Squares of differential operators for a quartic dispersion

(a) On the line, with p = −i d/dx, let H = p⁴ + (1/2)px²p + 3p² + 3x⁴. Enclose E₀, the infimum of ⟨H⟩.
(b) As in (a), with H = p⁴ + px²p + 3p² + 3x⁴.
(c) As in (a), with H = p⁴ + 2px²p + 3p² + 3x⁴.

Bounds are rounded outwards (lower ones down, upper ones up). Gaps and percentages come from the rounded numbers as printed.

(a) H is real, so take ψ real. Products are reduced by parts: ∫fψψ′ = −½∫f′ψ², ∫fψ′ψ″ = −½∫f′ψ′² and ∫fψψ″ = ∫(½f″ψ² − fψ′²).

The squares
  ‖ψ″ − (1/4)x²ψ + (1/2)ψ‖² = ⟨p⁴ + (1/2)px²p − p² + (1/16)x⁴ − (1/4)x² − 1/4⟩
  (47/16)‖x²ψ − (30/47)ψ‖² = ⟨(47/16)x⁴ − (15/4)x² + 225/188⟩
  4‖ψ′ + xψ‖² = ⟨4p² + 4x² − 4⟩
add up to ⟨H − 287/94⟩, so E₀ ≥ 287/94 > 3.053.

Mixing xψ′ into the squares does better:
  ‖ψ″ + (17/10)x²ψ + (19/10)xψ′ + (7/10)ψ‖² = ⟨p⁴ + (21/100)px²p − (33/10)p² + (289/100)x⁴ − (731/100)x² + 64/25⟩
  (11/100)‖x²ψ + (17/11)xψ′ + (1/11)ψ‖² = ⟨(289/1100)px²p + (11/100)x⁴ − (49/100)x² − 4/275⟩
  (3/110)‖xψ′ + 2ψ‖² = ⟨(3/110)px²p + 3/55⟩
  (63/10)‖ψ′ + (10/9)xψ‖² = ⟨(63/10)p² + (70/9)x² − 7⟩
  (1/45)‖xψ‖² = ⟨(1/45)x²⟩
These add up to ⟨H − 22/5⟩, so E₀ ≥ 22/5 = 4.4.

The state e^(−5x²/8) has ⟨p⁴⟩ = 75/64, ⟨px²p⟩ = 3/4, ⟨p²⟩ = 5/8 and ⟨x⁴⟩ = 12/25, so E₀ ≤ 75/64 + 3/8 + 15/8 + 36/25 = 7779/1600 < 4.862.

The state (1 + x²/3)e^(−5x²/6) has ⟨p⁴⟩ = 1475/1476, ⟨px²p⟩ = 131/164, ⟨p²⟩ = 145/246 and ⟨x⁴⟩ = 423/820, so E₀ ≤ 1475/1476 + 131/328 + 145/82 + 1269/820 = 69587/14760 < 4.715.

So 4.400 ≤ E₀ ≤ 4.715, a gap of 7.1% of the height above the least value of H's Weyl symbol (4.42). Numerically (uncertified) E₀ ≈ 4.6686. On the same scale the lower bounds 3.053 and 4.400 miss it by 37% and 6.1%, and the upper bounds 4.862 and 4.715 by 4.4% and 1.0%.

(b) The squares
  ‖ψ″ − (1/2)x²ψ + (1/2)ψ‖² = ⟨p⁴ + px²p − p² + (1/4)x⁴ − (1/2)x² − 3/4⟩
  (11/4)‖x²ψ − (7/11)ψ‖² = ⟨(11/4)x⁴ − (7/2)x² + 49/44⟩
  4‖ψ′ + xψ‖² = ⟨4p² + 4x² − 4⟩
add up to ⟨H − 40/11⟩, so E₀ ≥ 40/11 > 3.636.

Mixing xψ′ into the squares does better:
  ‖ψ″ + (69/40)x²ψ + (21/10)xψ′ + (33/40)ψ‖² = ⟨p⁴ + (24/25)px²p − (15/4)p² + (4761/1600)x⁴ − (6417/800)x² + 3837/1600⟩
  (39/1600)‖x²ψ + (44/39)xψ′ − (37/39)ψ‖² = ⟨(121/3900)px²p + (39/1600)x⁴ − (103/800)x² + 999/20800⟩
  (7/780)‖xψ′ + (29/14)ψ‖² = ⟨(7/780)px²p + 29/1456⟩
  (27/4)‖ψ′ + (148/135)xψ‖² = ⟨(27/4)p² + (5476/675)x² − 37/5⟩
  (101/2700)‖xψ‖² = ⟨(101/2700)x²⟩
These add up to ⟨H − 2763/560⟩, so E₀ ≥ 2763/560 > 4.933.

The state e^(−3x²/5) has ⟨p⁴⟩ = 27/25, ⟨px²p⟩ = 3/4, ⟨p²⟩ = 3/5 and ⟨x⁴⟩ = 25/48, so E₀ ≤ 27/25 + 3/4 + 9/5 + 25/16 = 2077/400 < 5.193.

The state (1 + x²/3)e^(−5x²/6) has ⟨p⁴⟩ = 1475/1476, ⟨px²p⟩ = 131/164, ⟨p²⟩ = 145/246 and ⟨x⁴⟩ = 423/820, so E₀ ≤ 1475/1476 + 131/164 + 145/82 + 1269/820 = 37741/7380 < 5.114.

So 4.933 ≤ E₀ ≤ 5.114, a gap of 4.0% of the height above the least value of H's Weyl symbol (4.58). Numerically (uncertified) E₀ ≈ 5.0829. On the same scale the lower bounds 3.636 and 4.933 miss it by 32% and 3.3%, and the upper bounds 5.193 and 5.114 by 2.4% and 0.68%.

(c) The squares
  ‖ψ″ − x²ψ + ψ‖² = ⟨p⁴ + 2px²p − 2p² + x⁴ − 2x² − 1⟩
  2‖x²ψ − (3/4)ψ‖² = ⟨2x⁴ − 3x² + 9/8⟩
  5‖ψ′ + xψ‖² = ⟨5p² + 5x² − 5⟩
add up to ⟨H − 39/8⟩, so E₀ ≥ 39/8 = 4.875.

Mixing xψ′ into the squares does better:
  ‖ψ″ + (173/100)x²ψ + (233/100)xψ′ + (19/20)ψ‖² = ⟨p⁴ + (19689/10000)px²p − (423/100)p² + (29929/10000)x⁴ − (88057/10000)x² + 2149/1000⟩
  (71/10000)‖x²ψ + (91/71)xψ′ − (135/71)ψ‖² = ⟨(8281/710000)px²p + (71/10000)x⁴ − (543/10000)x² + 3051/71000⟩
  (69/3550)‖xψ′ + (49/69)ψ‖² = ⟨(69/3550)px²p − 98/24495⟩
  (723/100)‖ψ′ + (800/723)xψ‖² = ⟨(723/100)p² + (6400/723)x² − 8⟩
  (289/36150)‖xψ‖² = ⟨(289/36150)x²⟩
These add up to ⟨H − 40103/6900⟩, so E₀ ≥ 40103/6900 > 5.812.

The state e^(−3x²/5) has ⟨p⁴⟩ = 27/25, ⟨px²p⟩ = 3/4, ⟨p²⟩ = 3/5 and ⟨x⁴⟩ = 25/48, so E₀ ≤ 27/25 + 3/2 + 9/5 + 25/16 = 2377/400 < 5.943.

So 5.812 ≤ E₀ ≤ 5.943, a gap of 2.7% of the height above the least value of H's Weyl symbol (4.89). Numerically (uncertified) E₀ ≈ 5.8854. On the same scale the lower bounds 4.875 and 5.812 miss it by 21% and 1.5%, and the upper by 1.2%.